An infinite checkered ladder of BeSe, with a cell of 8.3 bohr and model ions

The chain runs along x with period a = 8.3 bohr, and each cell holds Be at (0, 2.1, 0), (1/2, −2.1, 0) and Se at (0, −2.1, 0), (1/2, 2.1, 0), given as (x/a, y, z) with y and z in bohr. The atoms are clamped model ions, with Z = 2, r_c = 1 for Be, and Z = 6, r_c = 0.85 for Se. They repel as point charges, and attract an electron by −Z[erf(2r/r_c + 2) + erf(2r/r_c − 2)]/2r. Electrons, N = 16 per cell, move in all of three-dimensional space with kinetic energy p²/2 and repulsion 1/r (atomic units). Bound the ground-state energy per cell, e, in the limit of long periodic supercells. Then do the same for a second geometry (alternating linear chain), with N = 8. That chain runs along x with period a = 7.9 bohr, and each cell holds Be at (0, 0, 0) and Se at (1/2, 0, 0), given as (x/a, y, z) with y and z in bohr.

Bounds are rounded outwards (lower ones down, upper ones up). Gaps, percentages and bounds on energy differences come from the printed numbers.

From below. Replace the repulsion by erf(r/s)/r with s = 1.6, which is smaller and has a positive Fourier transform. Its energy then lies above its tangent at any reference charge (Onsager). Neutralize each ion by Gaussian clouds ∝ exp(−r²/w²), with the charges Be 2 (w = 2.4); Se 6 (w = 1.7). The electrons become independent, and a cloud of charge q adds q erf(r/√(w² + s²))/r to its ion's potential, which makes it short-ranged:

r | 0.5 | 1 | 2 | 3 | 4
Be | 0.46 | −0.25 | −0.32 | −0.094 | −0.025
Se | 1.4 | −1.4 | −0.68 | −0.14 | −0.023

The constants per cell are −N/(s√π) = −5.642 for the electrons' self-energy, −15.269 for the clouds', and 1.441 from the leftover repulsions Σqq′ erfc(d/√(w² + w′² + s²))/d between sites at distance d. They come from these pairs, at unrounded d:

pair | d | number per cell | energy
Be–Se | 4.150 | 4 | 0.921
Be–Se | 4.200 | 2 | 0.435
Be–Be | 5.904 | 2 | 0.035
Se–Se | 5.904 | 2 | 0.047
Be–Be | 8.300 | 2 | 0.002
others | – | – | 0.0009

Neumann walls can only lower the levels, so cut space at a centred tube of cross-section 16 × 12. Outside it the potential exceeds −0.0028, so nothing there lies below the Fermi level, −0.156. Each screened ion's potential is negative from the walls on, so adding its mirror images lowers the potential inside and makes it periodic. Those bands are certified with 4502 cosine and plane waves, where a Schur complement for the others costs 0.011, and on 15 k-points, where concavity in k costs 0.0051. With both allowances they sum to at least −5.370, and the occupied ones, with all but the farthest waves' part of that complement, are:

band | parity | near k = 0 | sampled range | electrons | energy
1 | even in z | −0.682 | −0.682 to −0.652 | 2 | −1.342
2 | even in z | −0.625 | −0.652 to −0.625 | 2 | −1.269
3 | even in z | −0.305 | −0.340 to −0.305 | 2 | −0.654
4 | even in z | −0.261 | −0.334 to −0.261 | 2 | −0.589
5 | even in z | −0.220 | −0.220 to −0.179 | 2 | −0.407
6 | even in z | −0.214 | −0.214 to −0.170 | 2 | −0.375
7 | odd in z | −0.213 | −0.213 to −0.179 | 2 | −0.402
8 | odd in z | −0.156 | −0.179 to −0.156 | 2 | −0.326
The energies total −5.364. Concavity, the farthest waves and rounding take off another 0.006.

From above. Take Bloch orbitals that vanish on the walls (3962 waves, periodic parts frozen around each of 5 k-points). Confining the electric field to the tube can only raise its energy (Thomson), which bounds the electrostatics by an Ewald sum over mirror images, whose cores only repel. The freezing damps exchange at separation r by no more than a factor 1 − (r/22)², and what lies beyond is negative and dropped.

trial state | kinetic | ions and Hartree ≤ | exchange ≤ | e ≤ | time
unpolarized | 7.305 | −23.037 | −4.606 | −20.33 | 6 s

The lower bound depends on the clouds as follows, each with its own s. The sums list the three constants in the order above, and gaps are relative to the trial state's exchange energy.

clouds | s | constants + bands | e ≥ | gap to −20.33, over 4.606 | time
points (w = 0) | 2.3 | −3.925 − 19.624 + 0.184 − 4.050 | −27.42 | 154% | 13 s
Be 2 (w = 2.4); Se 6 (w = 1.7) | 1.6 | −5.642 − 15.269 + 1.441 − 5.370 | −24.84 | 98% | 13 s

At fixed clouds, s trades two losses, measured here in the best trial state: the dropped repulsion erfc(r/s)/r, mirror images included, and the energy of the density's fluctuations about its mean.

s | dropped repulsion | fluctuations | constants + bands | e ≥
0.72 | 0.416 | 8.29 | −12.538 − 17.487 + 0.926 − 1.144 | −30.25
1.1 | 0.980 | 4.32 | −8.206 − 16.630 + 1.094 − 2.193 | −25.94
1.6 | 2.07 | 2.24 | −5.642 − 15.269 + 1.441 − 5.370 | −24.84
2 | 3.16 | 1.47 | −4.514 − 14.135 + 1.830 − 8.660 | −25.48
2.4 | 4.38 | 1.02 | −3.761 − 13.044 + 2.327 − 12.200 | −26.68

The walls can also be moved in. The spreads are the electrons' uncertified rms y and z.

tube | potential outside ≥ | e ≥ (Neumann) | spread | e ≤ (Dirichlet) | spread
11 × 7 | −0.22 | −25.23 | some at the floor | −19.81 | 2.38, 1.20
14 × 10 | −0.018 | −24.87 | 2.40, 1.32 | −20.30 | 2.47, 1.34
16 × 12 | −0.0028 | −24.84 | 2.38, 1.30 | −20.33 | 2.49, 1.37

So −24.84 ≤ e ≤ −20.33, a gap of 0.282 per electron. Per cell it is 98% of the trial exchange energy and 22% of the upper bound's size. Narrowing the tube to 11 × 7 costs 0.39 below and 0.52 above, and there the proved floor outside, which is not sharp, limits the Fermi level. At s = 1.6 the two losses make up 45.9% and 49.7% of the gap, and the band sum's allowances 0.4%, which leaves 4.0% for the rest.

The second chain. With s = 1.6 and the clouds Be 2 (w = 2.7); Se 6 (w = 1.7), the pair terms include 0.714 from 2 Be–Se at 3.950 and 0.004 from 1 Be–Be at 7.900. In a tube of 12 × 12, the floor outside is −0.0026 and the bands fill to −0.179:

band | parity | near k = 0 | sampled range | electrons | energy
1 | even in y, even in z | −0.657 | −0.657 to −0.649 | 2 | −1.306
2 | even in y, even in z | −0.277 | −0.345 to −0.277 | 2 | −0.628
3 | even in y, odd in z | −0.194 | −0.194 to −0.179 | 2 | −0.373
4 | odd in y, even in z | −0.194 | −0.194 to −0.179 | 2 | −0.373
The energies total −2.680. Concavity, the farthest waves and rounding take off another 0.003.

trial state | kinetic | ions and Hartree ≤ | exchange ≤ | e ≤ | time
unpolarized | 3.552 | −11.455 | −2.274 | −10.17 | 3 s

clouds | s | constants + bands | e ≥ | gap to −10.17, over 2.274 | time
points (w = 0) | 2.4 | −1.881 − 9.403 + 0.121 − 2.468 | −13.64 | 153% | 3 s
Be 2 (w = 2.7); Se 6 (w = 1.7) | 1.6 | −2.821 − 7.578 + 0.719 − 2.683 | −12.37 | 97% | 2 s

s | dropped repulsion | fluctuations | constants + bands | e ≥
0.72 | 0.199 | 4.17 | −6.269 − 8.674 + 0.535 − 0.651 | −15.06
1.1 | 0.464 | 2.18 | −4.103 − 8.250 + 0.597 − 1.195 | −12.96
1.6 | 0.959 | 1.13 | −2.821 − 7.578 + 0.719 − 2.683 | −12.37
2 | 1.44 | 0.737 | −2.257 − 7.018 + 0.845 − 4.197 | −12.63
2.4 | 1.96 | 0.510 | −1.881 − 6.479 + 0.994 − 5.780 | −13.15

tube | potential outside ≥ | e ≥ (Neumann) | spread | e ≤ (Dirichlet) | spread
7 × 7 | −0.13 | −12.61 | 1.37, 1.37 | −9.82 | 1.20, 1.20
10 × 10 | −0.013 | −12.38 | 1.34, 1.34 | −10.15 | 1.35, 1.35
12 × 12 | −0.0026 | −12.37 | 1.31, 1.31 | −10.17 | 1.38, 1.38

So −12.37 ≤ e ≤ −10.17, a gap of 0.275 per electron. Per formula unit (2 in the first cell and 1 in the second), the second energy minus the first lies between −2.21 and 2.25, though the upper bounds alone differ by −0.005.